A moment hierarchy for spins 3/2 on an elongated triangular cupola

All 15 sites have spin s = 3/2. H = Σ J Sᵢ·Sⱼ over 27 bonds:
J = 1 on the path 1–2–…–6, the path 7–8–…–12, 1–6, 1–7, 1–13, 2–8, 2–13, 3–9, 3–14, 4–10, 4–14, 5–11, 5–15, 6–12, 6–15, 7–12, 13–14, 13–15, 14–15
It has 1.1×10⁹ states and 6 site symmetries. Enclose its ground-state energy E₀.

Bounds are rounded outwards (lower ones down, upper ones up). Gaps and percentages come from the printed bounds.

Luttinger–Tisza. As a matrix, J + diag(μ) ⪰ 0 for μ = 3.08 on {1…6}, 2.94 on {7…12} and 1.72 on {13,14,15}. Then H + ½Σ μSᵢ² is a sum of squares, and E₀ ≥ −½Σ μ s(s+1) = −½(6×3.08×3.75 + 6×2.94×3.75 + 3×1.72×3.75) ≥ −77.400. With s² instead, unentangled states have ⟨H⟩ ≥ −46.440.

Or split H into solvable pieces and their symmetry images, and add up the minima. S(A) sums the spins on the sites A:
  0.5 S₇·S(1,8,12) ≥ −0.5×(3/2)×(9/2 + 1) = −4.125 [6 images]
  0.5 S₁·S(6,7) ≥ −0.5×(3/2)×(3 + 1) = −3; likewise S₂·S(3,8), S₃·S(2,9), S₄·S(5,10), S₅·S(4,11) and S₆·S(1,12)
  0.5 S(1,2,13)² ≥ 0.5×(1/2)×(3/2) = 0.375; likewise S(3,4,14)² and S(5,6,15)²
  0.5 S(13,14,15)² ≥ 0.5×(1/2)×(3/2) = 0.375
Pairs in several pieces get their full J: 2×0.5 = 1 on 1–6, 1–7, 7–8, 7–12 (and pairs equivalent by symmetry). Subtract the squares' s(s+1) terms, 6×3.75 = 22.5. So E₀ ≥ −6×4.125 − 6×3 + 3×0.375 + 0.375 − 22.5 = −63.75. Luttinger–Tisza's optimum would make 0.5 S₇·S(1,8,12) ≈ −5.5, below its minimum.

Matrix-product states of spin 1/2 keeping 10, 30, 100 and 300 multiplets (13 s) certify E₀ ≤ −53.828, −55.162, −55.391 and −55.410. From below, minimize ⟨H⟩ over moments that obey ⟨O†O⟩ ≥ 0 for O in a growing span of operators, and two commutator conditions that any ground state meets. Quadratics are Sᵢ·Sⱼ, Sᵢ×Sⱼ and the symmetric traceless tensors SᵢᵃSⱼᵇ (also with i = j). Gaps are relative to the best trial energy, −55.410:
  the identity and the 15 spins, which is Luttinger–Tisza with the best μ (21 moments, <0.1 s): E₀ ≥ −77.199, gap 39%
  + quadratics on the 27 bonds (272 moments, 0.1 s): E₀ ≥ −57.662, gap 4.1%
  + quadratics on 69 pairs within distance 2 (859 moments, 0.8 s): E₀ ≥ −57.265, gap 3.3%
  + quadratics on all 105 pairs (987 moments, 2 s): E₀ ≥ −57.055, gap 3.0%
  + ⟨[H, Sᵢ·Sⱼ×Sₖ]⟩ = 0 (987 moments, 3 s): E₀ ≥ −57.023, gap 2.9%
  + ⟨[O†, [H, O]]⟩ ≥ 0 (987 moments, 10 s): E₀ ≥ −56.785, gap 2.5%
So −3.7857 ≤ E₀/15 ≤ −3.6940. Entanglement gains at least −46.44 + 55.41 = 8.97, and the enclosure's width, 1.375, is 15% of that.

The quadratics gain 20.144 in reaching −57.055. That bound falls to −58.830 (9% of the gain lost) without Sᵢ·Sⱼ, falls to −68.755 (58% of the gain lost) without Sᵢ×Sⱼ and falls to −57.087 (under 1% of the gain lost) without the tensors.

Uncertified mean ⟨Sᵢ·Sⱼ⟩ in the last relaxation (trial state in brackets), for 42 of the 105 pairs:
  distance 1: −1.84 (−1.90) on 3 pairs like 1–2, −2.66 (−2.66) on 3 pairs like 1–6, −2.62 (−2.61) on 6 pairs like 1–7, −1.16 (−0.96) on 6 pairs like 1–13, −2.54 (−2.53) on 3 pairs like 7–8, −2.66 (−2.64) on 3 pairs like 7–12, −1.67 (−1.59) on 3 pairs like 13–14
  distance 2: 1.48 (1.51) on 6 pairs like 1–3
  distance 3: −1.51 (−1.50) on 3 pairs like 1–4
  distance 4: 1.59 (1.61) on 6 pairs like 1–10
The pieces' gap of 15% arises as the trial state's unrounded correlations give 0.5 S₇·S(1,8,12) ≈ −3.89 against −4.125, 0.5 S₁·S(6,7) ≈ −2.64 against −3, 0.5 S(1,2,13)² ≈ 1.8 against 0.375 and 0.5 S(13,14,15)² ≈ 0.87 against 0.375.

With ⟨H⟩ at most the trial energy, quadratics and commutators certify that in any ground state ⟨Sᵢ·Sⱼ⟩, averaged over the 6 pairs like 1–13, is in [−1.75, −0.46], out of [−3.75, 2.25]. Likewise S(S+1) ≤ 7, so the total spin is at most 3/2.